Weighted clusters for the spin-1/2 XY model on the hyperkagome lattice, Δ = 0

Spins 1/2 sit on the infinite hyperkagome lattice (corner-sharing triangles in three dimensions). Its 3D cell has six sites (A1 to A6), and A4(0,1,0) is A4 shifted by (0,1,0) cells. Each cell's twelve bonds are equivalent, with J = 1: A1–A2, A1–A3, A1–A4, A1–A5, A2–A4(0,1,0), A2–A5, A2–A6(1,1,0), A3–A4, A3–A5(0,0,1), A3–A6, A4–A6(1,0,0), A5–A6(0,0,−1).
H = Σ J (SˣᵢSˣⱼ + SʸᵢSʸⱼ + Δ SᶻᵢSᶻⱼ) counts each bond once, with Δ = 0 and ħ = 1. Bound the ground-state energy per site, e.

Bounds are rounded outwards (lower ones down, upper ones up), and a tiny safety margin can shift even round values. Gaps and percentages come from the printed numbers.

Let t be the mean of ⟨SˣSˣ + SʸSʸ⟩ over the bonds and z that of ⟨SᶻSᶻ⟩ over the bonds. Then e = 2t. One bond splits by its total Sᶻ, with levels −0.5, 0.5, 0. Term by term, e ≥ −2 × 0.5 = −1.0000.

Any state bounds e from above. These repeat a unit along the given cell vectors, perhaps with commuting or disjoint gates on top, so that interval arithmetic can evaluate them on the infinite lattice.
optimized unit | repeated by | e ≤
six unentangled spins | (1,0,0) (0,1,0) (0,0,1) | −0.25 + 10⁻⁶
six spins with 12 commuting gates exp(−iθSᶻSᶻ), one a bond, in local axes | (1,0,0) (0,1,0) (0,0,1) | −0.2732
one 12-site cluster | (1,1,0) (1,0,1) (0,1,1) | −0.2718
one 12-site cluster joined by three 4-site gates | (1,1,0) (1,0,1) (0,1,1) | −0.2893

For Anderson's cluster bound, spread one cell's total couplings, 12 for t and 0 for z, over the matching terms in a cluster, to make an operator W. Averaged over its symmetry copies, ⟨W⟩ = 6e in the ground state, so e ≥ λ/6 for its lowest eigenvalue λ. The weights can be tuned, and other terms added with weights that cancel over equivalent places, since neither changes that average. These are six of 46 clusters tried with tuned weights, each the best trade-off of bound and simplicity in its size range, except V, picked as a weaker contrast:
I, a triangle: A1, A2, A5
II, a triangle with four of its six neighbours: A1, A2, A5, A3, A3(0,0,−1), A4, A6(0,0,−1)
III, a triangle with its six neighbours: A1, A2, A5, A3, A4, A3(0,0,−1), A4(0,1,0), A6(0,0,−1), A6(1,1,0)
IV, A1 with its four neighbours and seven further sites: A1, A2, A5, A3, A4, A6(0,0,−1), A3(0,0,−1), A6, A5(0,0,1), A6(1,0,0), A2(0,−1,0), A6(1,1,0)
V, a decagon with two of its ten neighbours: A1, A2, A4(0,1,0), A3(0,1,0), A6(0,1,0), A2(−1,0,0), A1(−1,0,0), A4(−1,0,0), A6, A3, A4, A4(−1,1,0)
VI, A1 with its four neighbours and eight further sites: A1, A2, A3, A4, A5, A6, A6(1,0,0), A6(0,0,−1), A6(1,1,0), A2(0,−1,0), A3(0,0,−1), A4(0,1,0), A5(0,0,1)

The table has certified lower bounds on e, with the number of free weights in brackets. The gap is from a row's best bound to the best trial state's energy, relative to that energy's magnitude, 0.2893.
cluster | sites | bonds | equal weights | tuned weights | added pair terms | added four-site terms | gap | seconds
I | 3 | 3 | −0.3334 | none free | none free | not run | 15% | <0.1
II | 7 | 9 | −0.3334 | −0.3236 (8) | −0.3222 (12) | −0.3210 (45) | 11% | 0.2
III | 9 | 12 | −0.3334 | −0.3197 (4) | none free | −0.3188 (15) | 10% | 0.5
IV | 12 | 16 | −0.3751 | −0.3173 (30) | −0.3161 (108) | not run | 9.3% | 15
V | 12 | 14 | −0.5110 | −0.3334 (6) | −0.3334 (12) | not run | 15% | 2
VI | 13 | 18 | −0.3334 | −0.3151 (8) | −0.3140 (24) | not run | 8.5% | 4
On VI, tuned weights close 41% of the gap from −0.3334 and added pair terms 2.5%. The 9 sites of III beat the 12 of V by 0.0146.

Number the sites of VI from 1 to 13. Each row's terms share its weight evenly.
for | terms | equal weight | mean in a ground state of that W | tuned weight
t | 1–2, 1–3, 1–4, 1–5 | 8/3 | −0.119 | 4.73
t | 2–5, 3–4 | 4/3 | −0.262 | 2.14
t | 2–9, 3–6, 4–7, 5–8 | 8/3 | −0.048 | 1.85
t | 2–12, 3–13, 4–10, 5–11 | 8/3 | −0.048 | 1.84
t | 6–13, 7–10, 8–11, 9–12 | 8/3 | −0.405 | 1.44
z | 1–2, 1–3, 1–4, 1–5 | 0 | −0.059 | 0.58
z | 2–5, 3–4 | 0 | −0.131 | 0.11
z | 2–9, 3–6, 4–7, 5–8 | 0 | −0.024 | −0.14
z | 2–12, 3–13, 4–10, 5–11 | 0 | −0.024 | −0.14
z | 6–13, 7–10, 8–11, 9–12 | 0 | −0.202 | −0.41
Equal weights let t be −0.405 on 6–13 but −0.048 on the equivalent 2–9. Tuning gives these two terms the weights 0.36 and 0.46, and both means become −0.158 in a mixture of the tuned W's lowest states. For total Sᶻ = 1/2, 3/2, 5/2, 7/2, 9/2, W's lowest levels are −1.8912, −1.8827, −1.8883, −1.7500, −1.5182, and no other sector goes below the least of them. With these rounded weights, interval Cholesky factorization proves W ≥ −1.8913, so e ≥ −0.3153. The table's −0.3151 comes from a separate certificate, with the weights tuned to seven decimals.

The best lower bound is the table's entry for VI with added pair terms, whose certificate isn't printed. So −0.3140 ≤ e ≤ −0.2893, which is 0.0393 to 0.0640 below the unentangled state's −0.25. Diagonalizing 12 sites with periods (1,1,0) (1,0,1) (0,1,1) gives an uncertified −0.3087.
uncertified mean | optimum of cluster VI | best trial state | difference × coefficient in e
t | −0.1570 | −0.1447 | 0.0246
z | −0.0696 | −0.0572 | 0.0000
The last column adds up to 0.0246, which differs from cluster VI's gap of 0.0247 owing to rounding.

Retuning cluster IV, without added terms, at other values of Δ gives these bounds, beside its uncertified means:
Δ | e ≥ | t | z
−0.6 | −0.3001 | 0.00 | 0.25
−0.4 | −0.2620 | −0.16 | −0.06
−0.2 | −0.2890 | −0.16 | −0.07
0.2 | −0.3465 | −0.16 | −0.07
0.4 | −0.3763 | −0.16 | −0.08
0.8 | −0.4372 | −0.16 | −0.08
Used as a trial state at another Δ, the original ground state has energy e + (2z)(Δ), which can't be below that row's bound. Since e ≤ −0.2893, Δ = 0.8 gives z ≥ (−0.4372 + 0.2893)/1.6 ≥ −0.093 and Δ = −0.4 gives z ≤ (−0.2620 + 0.2893)/(−0.8) ≤ −0.034.